Bounds from concavity in the spinless t–V model on the tetramerized chain at n = 1/2

Spinless fermions move on an infinite one-dimensional lattice with sites A, B, C and D in each cell. Each cell's bonds, with the far end's cell offset in brackets, are of three types:
  α (in tetramers): A–B, C–D, with t = 1, V = 2
  β (in tetramers): B–C, with t = 1, V = 2
  γ (between tetramers): D–A(1), with t = 0.8, V = 1.6
Each site has two bonds.

  H = Σ_bonds [−t T_ij + V q_i q_j],

with T_ij = c†_i c_j + h.c. and q_i = n_i − ½. There are n = 1/2 fermions per site, or 2 per cell, and e is the ground-state energy per site. Let x = 0.8 be the hopping on the γ bonds. What do energy bounds at other values of x prove about w = ⟨∂H/∂x⟩ per site, in any ground state at x = 0.8?

Bounds on e and w are rounded outwards (lower ones down, upper ones up). Gaps come from the printed numbers.

Here w = −0.25⟨T_ij on γ bonds⟩, averaged over equivalent terms. The ground state at x = 0.8 is a trial state at any other x, so e(x) ≤ e(0.8) + (x − 0.8)w. A lower bound at a larger x therefore limits w from below, and one at a smaller x from above.

Lower bounds come from Anderson's argument. In a symmetry-averaged state equivalent terms have equal means, so one cell of H has the same mean as any cluster operator h with the same total coefficient for each type of term. That mean is at least the lowest level of h over all particle numbers. The equivalent sites are A ~ D and B ~ C. The coefficients are optimized on the sites B0 C0 D0 A1 B1 C1, and then on A0 B0 C0 D0 A1 B1 C1 D1 A2 B2 C2 D2 A3, in 2 s a point. Sites are named by position, so B1 is site B of cell 1. Upper bounds are from matrix-product states of bond dimension up to 56. The gap between the two is given relative to the energy that the upper bound gains over uncorrelated sites, filled at random. These have energy 0.

At x = 0.8, with sites numbered from 1 as listed, the coefficients on six sites round to
  h = −2(T_23 + T_45)/2 − (T_12 + T_56)/2 − 0.8 T_34 + 4(q_2 q_3 + q_4 q_5)/2 + 2(q_1 q_2 + q_5 q_6)/2 + 1.6 q_3 q_4.
With 0, 1, 2, … fermions the lowest levels are about 1.90, −1.32, −3.34, −3.595, −3.34, −1.32, 1.90. The proved minimum gives e ≥ −3.5948/4 = −0.8987.

At x = 1.6, the coefficients on six sites round to
  h = −2(T_23 + T_45)/2 − (T_12 + T_56)/2 − 1.6 T_34 + 4(q_2 q_3 + q_4 q_5)/2 + 2(q_1 q_2 + q_5 q_6)/2 + 1.6 q_3 q_4.
The levels are about 1.90, −1.94, −3.66, −4.101, −3.66, −1.94, 1.90. The proved minimum gives e ≥ −4.1009/4 ≥ −1.0253.

The table's other lower bounds, including all those on 13 sites, come from separate certificates that are not shown. Unless stated otherwise, what follows uses the better lower bound in each row.
x | lower bound, 6 sites | lower bound, 13 sites | upper bound | gap
0 | −0.8306 | −0.8200 | – | –
0.2 | −0.8410 | −0.8222 | – | –
0.4 | −0.8559 | −0.8287 | −0.8281 | 0.072%
0.6 | −0.8753 | −0.8401 | – | –
0.8 | −0.8987 | −0.8572 | −0.8538 | 0.40%
1.2 | −0.9564 | −0.9111 | – | –
1.6 | −1.0253 | −0.9856 | −0.9823 | 0.34%
2.4 | −1.1849 | −1.1587 | – | –
3.2 | −1.3610 | −1.3432 | – | –

The chords from x = 0.8 are:
  to 0: w ≤ (−0.8538 + 0.8200)/0.8 ≤ −0.042
  to 0.2: w ≤ (−0.8538 + 0.8222)/0.6 ≤ −0.052
  to 0.4: w ≤ (−0.8538 + 0.8287)/0.4 ≤ −0.062
  to 0.6: w ≤ (−0.8538 + 0.8401)/0.2 ≤ −0.068
  to 1.2: w ≥ (−0.9111 + 0.8538)/0.4 ≥ −0.144
  to 1.6: w ≥ (−0.9856 + 0.8538)/0.8 ≥ −0.165
  to 2.4: w ≥ (−1.1587 + 0.8538)/1.6 ≥ −0.191
  to 3.2: w ≥ (−1.3432 + 0.8538)/2.4 ≥ −0.204
So −0.144 ≤ w ≤ −0.068, from x = 1.2 and 0.6. The trial state has −0.088 (uncertified). With six sites the range is −0.207 to −0.029.

At x = 0.4 the best chords go to 0.6 and 0.2: w ≥ (−0.8401 + 0.8281)/0.2 ≥ −0.060 and w ≤ (−0.8281 + 0.8222)/0.2 ≤ −0.029, against −0.042 in the trial state.
At x = 1.6 the best chords go to 2.4 and 1.2: w ≥ (−1.1587 + 0.9823)/0.8 ≥ −0.221 and w ≤ (−0.9823 + 0.9111)/0.4 ≤ −0.178, against −0.208 in the trial state.
Thus w falls by at least 0.118 from x = 0.4 to 1.6. Concavity also fills in the table: e(1) is at least the average of −0.8572 and −0.9111, so at least −0.8842, and at most −0.8538 + 0.2 × (−0.068) ≤ −0.8674.